Barta's bound for the XY model on a pair of 7-rings joined through a linking site

For 15 spins 1/2, H = Σ (−SᵢˣSⱼˣ − SᵢʸSⱼʸ) over 16 bonds: 1–2, 1–7, 1–15, 2–3, 3–4, 4–5, 5–6, 6–7, 8–9, 8–14, 8–15, 9–10, 10–11, 11–12, 12–13, 13–14. Bound the lowest energy E with total Sᶻ = 1/2, and the step from E to the lowest energy with Sᶻ = 3/2.

Bounds are rounded outwards (lower ones down, upper ones up) unless marked “about”, and the stars' minima are rounded down. Errors and the step's range come from the printed bounds.

Every exchange element is −1/2, though the graph has odd loops, so E ≥ min Hψ/ψ for any ψ > 0 on the 6435 configurations with 7 spins down. If a counts antiparallel bonds, ψ = 1 has Hψ/ψ = −0.5a. As a is at most 14 and averages 16×2×7×8/(15×14) = 128/15, −7 ≤ E ≤ −4.266.

Take ψ = tᵃ with t = 1.19. Exchanging an antiparallel bond's spins adds −½t^(the change in a) to the diagonal energy. The worst configuration at each a:
a | configurations | down spins of the worst | Hψ/ψ
14 | 40 | {2,4,6,9,11,13,15} | −½(2 + 4t⁻¹ + 8t⁻²) ≥ −5.506
13 | 74 | {2,4,6,8,10,12,15} | −½(2t + 2 + 2t⁻¹ + 7t⁻²) ≥ −5.502
12 | 333 | {2,5,6,9,11,13,15} | −½(2t² + 2 + 4t⁻¹ + 4t⁻²) ≥ −5.510
11 | 548 | {2,4,6,8,11,12,15} | −½(2t² + 3t + 1 + t⁻¹ + 4t⁻²) ≥ −5.534
10 | 960 | {2,5,6,9,12,13,15} | −½(4t² + 2 + 4t⁻¹) ≥ −5.513
9 | 1410 | {2,5,6,8,11,12,15} | −½(4t² + 3t + 1 + t⁻¹) ≥ −5.538
8 | 1073 | {1,4,5,8,11,12,15} | −½(4t² + 4t) ≥ −5.213
7 | 1064 | {2,3,6,7,8,9,14} | −½(t³ + 4t² + 2t) ≥ −4.865
6 | 504 | {2,3,6,7,9,10,11} | −½(t³ + 3t² + 2t) ≥ −4.157
5 | 322 | {1,2,3,4,7,9,10} | −½(2t³ + 3t²) ≥ −3.810
4 | 93 | {2…6,9,10} | −½(2t³ + 2t²) ≥ −3.102
3 | 12 | {1…6,15} | −½(t³ + t + 1) ≥ −1.938
1 | 2 | {1…7} | −½(t³) ≥ −0.843
So E ≥ −5.538. Raising t worsens the row a = 9, and lowering it a = 12. Numerically, those values of a hold 16% and 21% of the true state's weight.

For comparison, a star of d bonds with Sᶻ = m has its lowest level at −Δ/4 − ½√((d+1)²/4 + (Δ² − 1)m²) if |m| ≤ (d − 1)/2, where Δ = 0 is the zz coupling. Its polarized states, at Δd/4, lie higher. H is half the sum of the stars of 2 and 3 bonds around every site, with the minima −½√(1.5² − 1×0.5²) and −4/4, so E ≥ ½(−13×0.708 − 2×1) = −5.602.

The eigenvector certifies −4.99969 ≤ E ≤ −4.99968. Barta's and Rayleigh's bounds, each optimized, with parameters counted after symmetry and errors relative to that upper end:
  tᵃ (1 parameter): −5.530 (11%) and −4.830 (3.4%)
  a factor per bond and site (9 parameters): −5.486 (9.7%) and −4.847 (3.1%)
  + pairs at distance 2 (15 parameters, 0.2 s): −5.184 (3.7%) and −4.946 (1.1%)
  + all pairs (25 parameters, 0.4 s): −5.066 (1.3%) and −4.9977 (0.040%)
Rayleigh's best t is about 1.321, and at its unrounded value Barta's bound is about −6.4.

With 6 spins down, such functions give [−4.877, −4.8037]. So by them alone the step lies between −4.877 + 4.9977 = 0.1207 and −4.8037 + 5.066 = 0.2623. That sector's eigenvector certifies [−4.80616, −4.80615], and the two eigenvectors narrow the difference to [0.19352, 0.19354].